Moment hierarchy for the spin-2 Heisenberg model on the triangular kagome lattice, J = (0.5, 1)

Spins 2 sit on the infinite triangular kagome lattice (a kagome lattice with a small triangle set into each triangle). Its 2D cell has nine sites (A1 to A3, B1 to B6), and B5(0,−1) is B5 shifted by (0,−1) cells. Each cell's 18 bonds form two symmetry classes:
class 1, J₁ = 0.5: A1–B1, A1–B3, A1–B5(0,−1), A1–B6(0,−1), A2–B1, A2–B2, A2–B4, A2–B5, A3–B2, A3–B3, A3–B4(−1,0), A3–B6(−1,0) (making a connected net)
class 2, J₂ = 1: B1–B2, B1–B3, B2–B3, B4–B5, B4–B6, B5–B6 (making triangles)
H = Σ J Sᵢ·Sⱼ counts each bond once, with ħ = 1. Bound the ground-state energy per site, e.

Bounds and proved ranges are rounded outwards (lower ends down, upper ends up), and a tiny safety margin can shift even round values. Gaps and percentages come from the printed numbers.

Let c₁, c₂ be the means of ⟨S·S⟩ over each class. Then e = (2/3)c₁ + (2/3)c₂. Squares give a first bound. Their four-spin terms cancel by S×S = iS, and an unbonded pair is given its extreme S·S.
Let S be A1's spin, and L₁ the sum over B1, B3, B5(0,−1), B6(0,−1). For U = −7.4 S − 2L₁ + iS×L₁ and V = 14.8 + S·L₁,
  0 ≤ U†·U + V² = 547.6 + 69S·L₁ + 10L₁².
On average S·L₁ = 4c₁ and L₁² ≤ 56 + 4c₂, so 276c₁ + 40c₂ ≥ −1107.6.
Let S be B1's spin, and L₁ the sum over A1, A2 and L₂ the sum over B2, B3. For U = −4.8 S − 1.5 L₁ − 2L₂ + iS×(0.7 L₁ + L₂) and V = 9.7 + S·(0.7 L₁ + L₂),
  0 ≤ U†·U + V² = 232.33 + 32.11 S·L₁ + 43.2 S·L₂ + 5.19 L₁² + 14.4 L₁·L₂ + 10L₂².
On average S·L₁ = 2c₁, S·L₂ = 2c₂, L₁² ≤ 20, L₁·L₂ ≤ 8 + 2c₁ and L₂² = 12 + 2c₂, so 93.02 c₁ + 106.4 c₂ ≥ −571.33.
Multiplying by 1739/5000000 and 0.006135 and adding gives e ≥ −3.89034 + R, with the remainder R = −0.000004 c₁ − 0.00001 c₂ (rounded away from zero). Since c₁ ≤ 4 and c₂ ≤ 4, R ≥ −0.00006. So e ≥ −3.8904.

Any state bounds e from above. These repeat a unit along the given cell vectors, perhaps with commuting or disjoint gates on top, so that interval arithmetic can evaluate them on the infinite lattice.
optimized unit | repeated by | e ≤
nine unentangled spins | (1,0) (0,1) | −2.6666
nine spins with 18 commuting gates exp(−iθSᶻSᶻ), one a bond, in local axes | (1,0) (0,1) | −3.0277
three 5-site and three 4-site clusters | (1,0) (1,−3) | −3.0542
two 5-site and two 4-site clusters joined by six 2-site gates | (1,0) (1,−2) | −3.1154

The matrix ⟨P†Q⟩ over any list of operators is positive semidefinite in every state. A ground state averaged over symmetries keeps its energy, so entries can be equated under translations and 12 point operations, and many vanish or coincide by spin symmetries and time reversal. Optimizing over the remaining entries, or moments, is a semidefinite program, whose dual certificate is verified in interval arithmetic. Lists are centred on A1 and B1, with 1 included, and reach is the sum of an operator's sites' distances from the centre, in bonds. For example, with A1, B1, B3 as sites 0 to 2, the matrix's real part, summed over components, includes
P \ Q | S₀ | S₁ | S₂ | iS₀×S₁ | iS₀×S₂
S₀ | 6 | c₁ | c₁ | −c₁ | −c₁
S₁ | c₁ | 6 | c₂ | c₁ | 0
S₂ | c₁ | c₂ | 6 | 0 | c₁
iS₀×S₁ | −c₁ | c₁ | 0 | 36 − c₁ − ⟨(S₀·S₁)²⟩ | 6c₂ − Re⟨(S₀·S₁)(S₀·S₂)⟩
iS₀×S₂ | −c₁ | 0 | c₁ | 6c₂ − Re⟨(S₀·S₁)(S₀·S₂)⟩ | 36 − c₁ − ⟨(S₀·S₂)²⟩

rung | operators added (how many at each centre) | moments | e ≥ | relative gap to −3.1154 | uncertified c₁, c₂ | seconds
1 | Sᵢ to reach 1 (5+5) | 6 | −4.0001 | 28% | −3.00, −3.00 | <0.1
2 | Sᵢ to reach 5 (47+45) | 86 | −4.0001 | 28% | −3.00, −3.00 | <0.1
3 | Sᵢ·Sⱼ on bonds to reach 6 (30+30) | 178 | −4.0001 | 28% | −3.00, −3.00 | <0.1
4 | Sᵢ×Sⱼ on bonds to reach 6 (30+30) | 343 | −3.3601 | 7.9% | −2.46, −2.58 | 0.3
5 | rank-2 SᵢSⱼ on bonds to reach 6 (30+30) | 343 | −3.3601 | 7.9% | −2.46, −2.58 | 0.3
6 | products of spins two steps apart to reach 3 (42+42) | 667 | −3.3028 | 6.0% | −2.47, −2.49 | 0.7
7 | three-spin products to reach 3 (56+56) | 1323 | −3.2727 | 5.0% | −2.37, −2.53 | 2
8 | Sᵢ to reach 7 (91+87); Sᵢ·Sⱼ on bonds to reach 10 (78+78); Sᵢ×Sⱼ on bonds to reach 10 (78+78); rank-2 SᵢSⱼ on bonds to reach 10 (78+78); products of spins two steps apart to reach 8 (216+204); three-spin products to reach 7 (184+164) | 6943 | −3.2621 | 4.7% | −2.36, −2.54 | 120
Rank 2 is the symmetric traceless part of the tensor product, and pairs two steps apart get all three products. Three-spin products live on connected triples, as Sᵢ(Sⱼ·Sₖ) and Sᵢ·(Sⱼ×Sₖ).

Starting from rung 7's −3.2727, each group of operators is either dropped or extended by one shell, and the extensions' gains were used to choose rung 8:
operators | e ≥ if dropped | next reach (how many) | moments | e ≥ if extended
Sᵢ | −3.2896 | 6 (69+66) | 1565 | −3.2724
Sᵢ·Sⱼ on bonds | −3.2806 | 7 (46+42) | 1412 | −3.2726
Sᵢ×Sⱼ on bonds | −3.3041 | 7 (46+42) | 1501 | −3.2714
rank-2 SᵢSⱼ on bonds | −3.2727 | 7 (46+42) | 1590 | −3.2727
products of spins two steps apart | −3.2833 | 4 (72+72) | 1523 | −3.2695
three-spin products | −3.3028 | 4 (80+84) | 1687 | −3.2700
Dropping Sᵢ×Sⱼ on bonds costs most, 0.0314 or 20% of that rung's gap. Of the extensions that were run, that of products of spins two steps apart gains most, 0.0032 or 2.0% of that rung's gap.

Rung 8 raises the −3.8904 worked out above to −3.2621, with a separate certificate that isn't printed. So −3.2621 ≤ e ≤ −3.1154, which is 0.4488 to 0.5955 below the unentangled state's −2.6666. Minimizing and maximizing a mean under rung 7 and e ≤ −3.1154 bounds it too.
symmetry-averaged mean | rung 8, uncertified | best trial state | proved range
c₁ | −2.358 | −2.137 | −2.749 to −1.871
c₂ | −2.535 | −2.536 | −2.802 to −1.924
S·S on A1–B2 (2 steps) | 3.587 | not run | 1.904 to 3.988
S·S on A1–A2 (2 steps) | −1.661 | not run | −2.443 to 1.170
S·S on A1–B4 (3 steps) | 0.717 | not run | ≥ −3.184
S·S on A1–B5 (3 steps) | 0.704 | not run | ≥ −2.997
S·S on A1–B6 (4 steps) | −1.388 | not run | not run

At other values of J₁, rung 7 and a state with commuting gates, its repeating unit and angles chosen afresh for each row, give these bounds, beside the rung's uncertified means:
J₁ | e ≥ | e ≤ | relative gap | c₁ | c₂ | S·S on A1–B2
−0.1 | −2.1083 | −1.9087 | 10% | 1.37 | −2.89 | −2.92
0.1 | −2.1240 | −1.9147 | 11% | −1.61 | −2.86 | 2.92
0.3 | −2.6590 | −2.4576 | 8.2% | −2.21 | −2.66 | 3.65
0.7 | −3.9204 | −3.6143 | 8.5% | −2.48 | −2.40 | 3.50
0.9 | −4.5986 | −4.2115 | 9.2% | −2.61 | −2.20 | 3.13
1.3 | −6.0765 | −5.5059 | 10% | −2.95 | −1.43 | 1.73